A one-dimensional cluster A₄B₂ with contact forces

The real line holds four bosons A of mass 9 and two bosons B of mass 1. H = Σpᵢ²/2mᵢ + Σgᵢⱼδ(xᵢ − xⱼ) over 15 pairs (ħ = 1), where g(AA) = 0, g(AB) = −2 and g(BB) = 1. Is A₄B₂ stable, and where is the bottom E of its spectrum?

Decimal bounds, including those on the margin of stability, are rounded outwards (lower ones down, upper ones up). Percentages come from the printed bounds.

A pair of reduced mass μ has the cusp exp(−κ|x|), with κ = −μg: κ(AA) = 0 × 9/2 = 0, κ(AB) = 2 × 9/10 = 9/5 and κ(BB) = −1 × 1/2 = −1/2. So AB is bound at −½ × 9/5 × 2 = −9/5.

Hall–Post: the internal kinetic energy is the sum of the pairs' relative ones with weights (mᵢ + mⱼ)/38, and each weight divides that pair's energy. Dropping the BB repulsion leaves E ≥ −8 × (9/5)/(5/19) = −1368/25 = −54.7200.

Barta: E is at least the least Hψ/ψ of any positive ψ. The product ψ of the 15 cusps cancels every δ, and decays in each gap at the rate a = Σκ of the pairs spanning it. With vᵢ = −∂ᵢ ln ψ/mᵢ, the nine orderings up to reflection have
ordering | a | v | Hψ/ψ = −Σ½mv² | probability, rounded to sum to 1
AAAABB | 18/5, 36/5, 54/5, 72/5, 67/10 | −2/5, −2/5, −2/5, −2/5, 77/10, 67/10 | −5497/100 | 0.0354
AAABAB | 18/5, 36/5, 54/5, 67/10, 67/10 | −2/5, −2/5, −2/5, 41/10, 0, 67/10 | −3301/100 | 0.0761
AAABBA | 18/5, 36/5, 54/5, 67/10, 18/5 | −2/5, −2/5, −2/5, 41/10, 31/10, 2/5 | −1609/100 | 0.1416
AABAAB | 18/5, 36/5, 67/10, 67/10, 67/10 | −2/5, −2/5, 1/2, 0, 0, 67/10 | −2401/100 | 0.1226
AABABA | 18/5, 36/5, 67/10, 67/10, 18/5 | −2/5, −2/5, 1/2, 0, 31/10, 2/5 | −709/100 | 0.2283
AABBAA | 18/5, 36/5, 67/10, 36/5, 18/5 | −2/5, −2/5, 1/2, −1/2, 2/5, 2/5 | −313/100 | 0.1062
ABAAAB | 18/5, 67/10, 67/10, 67/10, 67/10 | −2/5, −31/10, 0, 0, 0, 67/10 | −2797/100 | 0.1318
ABAABA | 18/5, 67/10, 67/10, 67/10, 18/5 | −2/5, −31/10, 0, 0, 31/10, 2/5 | −221/20 | 0.1226
BAAAAB | 67/10, 67/10, 67/10, 67/10, 67/10 | −67/10, 0, 0, 0, 0, 67/10 | −4489/100 | 0.0354
The least value, in AAAABB, proves E ≥ −5497/100 = −54.9700. The probabilities go as 1/Πa, halved for AABBAA, ABAABA and BAAAAB with no separate mirror image, and averaging with their unrounded values gives E ≤ −18.2616.

The v need not be a gradient. Squaring ∂ᵢ + mᵢvᵢ proves E ≥ −max Σ½mv² whenever the separation speeds of two neighbours, before and after their exchange, add up to at least −2g: 0 for AA, 4 for AB and −2 for BB. The optimum rounds to this, with v reversed and negated in mirror images.
ordering | v | Σ½mv²
AAAABB | −0.28, −0.28, −0.28, −0.28, 5.61, 4.61 | 27.7733
AAABAB | −0.62, −0.62, −0.62, 2.82, 0.93, 5.42 | 27.74585
AAABBA | −0.76, −0.76, −0.76, 3.16, 2.16, 1.67 | 27.67325
AABAAB | −0.97, −0.97, 0.09, 0.65, 0.65, 5.58 | 27.84285
AABABA | −1.14, −1.14, 0.24, 0.32, 2.58, 1.65 | 27.76545
AABBAA | −1.24, −1.24, 0.5, −0.5, 1.24, 1.24 | 27.9268
ABAAAB | −1.33, −2.6, 0.34, 0.34, 0.34, 5.44 | 27.69745
ABAABA | −1.52, −2.62, 0, 0, 2.62, 1.52 | 27.658
BAAAAB | −5.27, 0, 0, 0, 0, 5.27 | 27.7729
In AAAABB, for instance, AA has 2 × 0 = 0, AB has 5.89 − 1.89 = 4 with AAABAB and BB has 2 × (−1) = −2. Hence E ≥ −27.9268.

For an upper bound, let the rate in a gap depend freely on the two groups that it separates: a = 8.4 for A–A₃B₂, 5.5 for B–A₄B, 13 for A₂–A₂B₂, 10.8 for AB–A₃B, 11.7 for B₂–A₄, 14.1 for A₃–AB₂ and 12.5 for A₂B–A₂B.
ordering | probability | v | Σ½mv² | contacts Σga
AAAABB | 0.1216 | −14/15, −23/45, −11/90, 4/15, 6.2, 5.5 | 39.83 | −23.4 + 5.5 = −17.9
AAABAB | 0.1317 | −14/15, −23/45, −11/90, 3.3, 53/90, 5.5 | 27.29 | −28.2 − 21.6 − 11 = −60.8
AAABBA | 0.0863 | −14/15, −23/45, −11/90, 3.3, 2.4, 14/15 | 17.41 | −28.2 + 10.8 − 16.8 = −34.2
AABAAB | 0.1486 | −14/15, −23/45, 0.5, 17/90, 53/90, 5.5 | 22.07 | −26 − 25 − 11 = −62
AABABA | 0.0973 | −14/15, −23/45, 0.5, 17/90, 2.4, 14/15 | 12.18 | −26 − 25 − 21.6 − 16.8 = −89.4
AABBAA | 0.0404 | −14/15, −23/45, 0.5, −0.5, 23/45, 14/15 | 10.44 | −26 + 12.5 − 26 = −39.5
ABAAAB | 0.1789 | −14/15, −2.4, −17/90, 17/90, 53/90, 5.5 | 23.81 | −16.8 − 21.6 − 11 = −49.4
ABAABA | 0.0586 | −14/15, −2.4, −17/90, 17/90, 2.4, 14/15 | 13.92 | −16.8 − 21.6 − 21.6 − 16.8 = −76.8
BAAAAB | 0.1366 | −5.5, −53/90, −17/90, 17/90, 53/90, 5.5 | 33.69 | −11 − 11 = −22
The unrounded entries give E ≤ −24.4823, and sums of 3, 8 and 24 such functions, which lack in–out correlation between identical particles, give −24.6405, −24.7874 and −24.9693 (1.2 s).

Against E ≤ −24.9693, relative gaps are 119% for Hall–Post, 120% for Barta and 11% for the unrounded v, whose bound is −27.7599 (80 ms). Dropping the BB repulsion lowers that to −30.182. Uncertified, the optimum's multipliers (and the trial state) give probability 0.167 (0.182) to ABAAAB, 0.140 (0.147) to AABAAB and 0.190 (0.138) to BAAAAB, the trial state's three likeliest orderings, while ⟨δ⟩ is 2.87 (3.67) for AA, 3.61 (3.23) for AB and 2.26 (2.13) for BB.

The same bound on the fragments gives thresholds of at least −17.4934 for A + A₃B₂, at least −13.9643 for B + A₄B, at least −10.9412 for AB + A₃B, at least −10.0288 for A₂B + A₂B, at least −9.0451 for A₂ + A₂B₂, at least −2.8959 for A₃ + AB₂ and 0 for B₂ + A₄. So A₄B₂ is stable, by at least 7.4759, or about 30% of |E|.